Weighted cluster bounds for the extended Hubbard model on the tetragonal lattice of chains at n = 1

Spin-½ electrons move on an infinite three-dimensional lattice. The bond vectors, in the lattice basis, are of two types:
  α (chains): (1,0,0), with t = 1, V = 1
  β (between chains): (0,1,0), (0,0,1), with t = 0.8, V = 0.8
Each site has six bonds.

  H = Σ_bonds [−t T_ij + V q_i q_j] + Σ_sites (U/2) q_i²,

with T_ij = Σ_σ (c†_iσ c_jσ + h.c.) and q_i = n_i − 1. Here U = 12. There is n = 1 electron per site, and e is the ground-state energy per site. How well do clusters of 2 to 8 sites bound e from below?

Bounds are rounded outwards (lower ones down, upper ones up), and levels are rounded down unless marked “about”. Gaps and percentages come from the printed numbers.

Single bonds. Sharing each site's terms equally among its bonds writes H as a sum of two-site operators h.
  α, 1 per cell: h = −T_12 + q_1 q_2 + (q_1² + q_2²). Its covalent and even ionic singlets form [[0, −2], [−2, 1]]. With N = 0 to 4 electrons the lowest levels are 3, 0, 0.5 − 0.5√17 ≥ −1.5616, 0 and 3.
  β, 2 per cell: h = −0.8 T_12 + 0.8 q_1 q_2 + (q_1² + q_2²). Its covalent and even ionic singlets form [[0, −1.6], [−1.6, 1.2]]. The levels are 2.8, 0.2, 0.6 − 0.2√73 ≥ −1.1089, 0.2 and 2.8.
The minima add, so e ≥ −1.5616 + 2 × (−1.1089) = −3.7794.

Upper bounds come from trial states. Uncorrelated sites, filled at random so as to minimize just the on-site terms, have energy 0. A Hartree–Fock state in a doubled cell (local spins up to 0.47, hardly any net spin) gives e ≤ −0.3884. Separate rods holding 2/3 of the bonds, in matrix-product states of bond dimension 50, give e ≤ −0.3136. A gap is the distance from a lower bound to −0.3884, relative to the energy 0.3884 gained over the uncorrelated sites.

Anderson's clusters. Averaging a ground state over the lattice's symmetries keeps its energy and gives equivalent terms equal means. So if a cluster operator h has the same total coefficient, for each type of term, as one cell of H, then e = ⟨h⟩, which is at least the lowest level λ of h over all sectors of particle number and Sᶻ. Particle–hole symmetry makes a chemical potential unnecessary. A cluster's means refer to the lowest state of h, or to a mixture if there are several. The table gives the lower bound on e when each total is shared equally, and when the shares are optimized. Sites are named by position, so 100 is the site at (1,0,0).
row | sites | shape | bonds | largest sector | equal weights | optimized | gap | seconds
(a) | 000 001 100 | path | 1α 1β | 9 | −2.5041 | −2.0834 | 436% | <0.1
(b) | 000 001 100 101 | 4-ring | 2α 2β | 36 | −1.7376 | −1.7376 | 347% | <0.1
(c) | 010 100 110 210 | star | 2α 1β | 36 | −2.7158 | −1.8628 | 380% | <0.1
(d) | 000 001 100 101 200 | 4-ring, one dangling site | 3α 2β | 100 | −2.0456 | −1.7276 | 345% | 0.2
(e) | 011 101 110 111 211 | star | 2α 2β | 100 | −1.6880 | −1.0838 | 179% | <0.1
(f) | 000 001 100 101 200 201 | two 4-rings | 4α 3β | 400 | −1.7203 | −1.7097 | 340% | 0.2
(g) | 011 101 110 111 112 211 | star | 2α 3β | 400 | −1.4282 | −0.8435 | 117% | 0.3
(h) | 000 001 010 011 100 101 110 | three 4-rings | 3α 6β | 1225 | −1.1286 | −1.0094 | 160% | 0.9
(i) | 011 101 110 111 112 121 211 | star | 2α 4β | 1225 | −1.3432 | −0.7121 | 83% | 0.6
(j) | 000 001 010 011 100 101 110 111 | six 4-rings | 4α 8β | 4900 | −0.9634 | −0.9634 | 148% | 1
(k) | 011 012 101 110 111 112 121 211 | 4-ring, four dangling sites | 3α 5β | 4900 | −1.2645 | −0.7011 | 81% | 11
With equal weights (c), (d), (f) and (k) each lose to some smaller cluster. Optimized, (g) with 6 sites beats every equal-weight row. At equal size, optimized (e) beats (d), (g) beats (f), (i) beats (h) and (k) beats (j) despite having fewer bonds.

Number the sites as listed, from 1. Row (a) has bonds α 13, β 12. Its optimized weights round to
  h = −T_13 − 1.6 T_12 + 4.76 q_1² + 1.28 q_2² − 0.04 q_3² + q_1 q_3 + 1.6 q_1 q_2.
With 0, 1, 2, … electrons the lowest levels are about 8.60, 0.60, −2.083, −2.083, −2.083, 0.60, 8.60. The proved minimum gives e ≥ −2.0834.

Row (e) has bonds α 14 45, β 24 34. Its optimized weights round to
  h = −(T_14 + T_45)/2 − 1.6(T_24 + T_34)/2 + 0.01(q_1² + q_5²)/2 + 0.68(q_2² + q_3²)/2 + 5.31 q_4² + (q_1 q_4 + q_4 q_5)/2 + 1.6(q_2 q_4 + q_3 q_4)/2.
The levels are about 8.60, 0.44, −0.87, −1.059, −1.086, −1.083, −1.086, −1.059, −0.87, 0.44, 8.60. The proved minimum gives e ≥ −1.0860. A separate certificate, not shown, has less rounded coefficients, and its own minimum over all particle numbers gives −1.0838.

Row (g) has bonds α 14 46, β 24 34 45. Its optimized weights round to
  h = −(T_14 + T_46)/2 − 1.6(T_24 + T_34 + T_45)/3 + 0.12(q_1² + q_6²)/2 + 0.37(q_2² + q_3² + q_5²)/3 + 5.51 q_4² + (q_1 q_4 + q_4 q_6)/2 + 1.6(q_2 q_4 + q_3 q_4 + q_4 q_5)/3.
The levels are about 8.60, 0.31, −0.62, −0.68, −0.75, −0.800, −0.843, −0.800, −0.75, −0.68, −0.62, 0.31, 8.60. The proved minimum gives e ≥ −0.8435.

Row (i) has bonds α 14 47, β 24 34 45 46. In its certificate, h is the sum over rows of the coefficient times the average of the operators.
operators | equal share | mean at equal shares (uncertified) | optimized coefficient, rounded
q_i², total 6:
  q_1², q_7² | 2/7 | 0.12 | 0.4
  q_2², q_3², q_5², q_6² | 4/7 | 0.07 | 0.06
  q_4² | 1/7 | 0.37 | 5.54
The terms that leave no choice add −(T_14 + T_47)/2 − 1.6(T_24 + T_34 + T_45 + T_46)/4 + (q_1 q_4 + q_4 q_7)/2 + 1.6(q_2 q_4 + q_3 q_4 + q_4 q_5 + q_4 q_6)/4.
The levels are about 8.60, 0.31, −0.51, −0.64, −0.702, −0.699, −0.702, −0.712, −0.702, −0.699, −0.702, −0.64, −0.51, 0.31, 8.60. The proved minimum gives e ≥ −0.7121. Equal weights let ⟨q_4²⟩ exceed ⟨q_2²⟩ by 0.30, and the optimum brings both to about 0.11.

Reweighting (i) gains 0.6311, or 66% of its gap at equal weights.

The gap 0.3237 of (i) splits among the terms of H by the difference of their uncertified means:
term | coefficient per site | mean in the bound | in the best trial state | part of the gap
T_ij on α bonds | −1 | 0.5510 | 0.3312 | 0.220
T_ij on β bonds | −1.6 | 0.4974 | 0.2564 | 0.386
q_i² | 6 | 0.1142 | 0.0633 | −0.305
q_i q_j on α bonds | 1 | −0.0226 | −0.0137 | 0.009
q_i q_j on β bonds | 1.6 | −0.0172 | −0.0082 | 0.014

Result: −0.7011 ≤ e ≤ −0.3884, a gap of 81%. The lower bound comes from row (k), by a separate certificate that is not shown.